Quantum Max Cut on a graph with 6 vertices and 8 edges

On 6 qubits, hᵢⱼ = (1 − SWAPᵢⱼ)/2 projects on a singlet. Bound the top eigenvalue λ of Σ hᵢⱼ over the 8 edges 1–2, 1–3, 2–3, 3–4, 3–5, 3–6, 4–5, 5–6.

Bounds are rounded outwards (lower ones down, upper ones up). Percentages come from the printed bounds, and the share of λ that the matching achieves is rounded down.

Any state's score bounds λ from below. A maximum cut, {1,2,4,6} | {3,5}, misses 1–2, 3–5, and scores 6/2 as a product state. Singlets on the matching 1–2, 3–6, 4–5 leave 1/4 on the other edges, and score 3 + 5/4 = 4.25.

From above, a star of d edges has Σh ≤ (d+1)/2, so the positive parts of 2⟨h⟩ − 1 form a fractional matching. Its dual, yᵢ + yⱼ ≥ 1 with y = 1 on {1,3,5} (0 elsewhere), gives λ ≤ (8 + 3)/2 = 5.5.

Squares of Hermitian operators are nonnegative, and expand by h² = h and {hᵢⱼ, hᵢₖ} = (hᵢⱼ + hᵢₖ − hⱼₖ)/2.
  (3 − 2(h₃₄ + h₃₆) − 3h₃₅)² = 9 − 3(h₃₄ + h₃₅ + h₃₆ + h₄₅ + h₅₆) − 2h₄₆, weight 2
  (3 − 2(h₁₂ + h₁₃ + h₂₃))² = 9 − 6(h₁₂ + h₁₃ + h₂₃), weight 1
The weighted sum is ≥ 0, with constant 2×9 + 9 = 27. Dropping non-edges, each coefficient of −h should reach 6:
  1–2: 6
  1–3, 2–3: 6
  3–4, 3–6: 2×3 = 6
  3–5: 2×3 = 6
  4–5, 5–6: 2×3 = 6
So λ ≤ 27/6 = 4.5.

An eigenstate of total spin 0 attains this, so λ = 4.5 exactly, and the stars are 22% off. At level k of a hierarchy, a semidefinite program finds the best sum of squares of degree-k polynomials in Paulis or swaps:
  Pauli level 1 (8 moments): λ ≤ 5.3751, 19% off
  swap level 1 (25 moments): λ ≤ 4.50001, <0.001% off

Total spin 3 scores 0. For each lower total spin S, the top eigenvalue, and its bound from swap level 1 with ⟨hS²⟩ = S(S+1)⟨h⟩ imposed:
  S = 2, irrep [5,1], dimension 6 − 1 = 5: 3; bound 3.001
  S = 1, irrep [4,2], dimension 15 − 6 = 9: 4; bound 4.001
  S = 0, irrep [3,3], dimension 20 − 15 = 5: 4.5; bound 4.501
Only S = 0 has a bound reaching λ.

By the printed squares alone, the matching achieves 4.25/4.5 ≥ 94.4% of λ.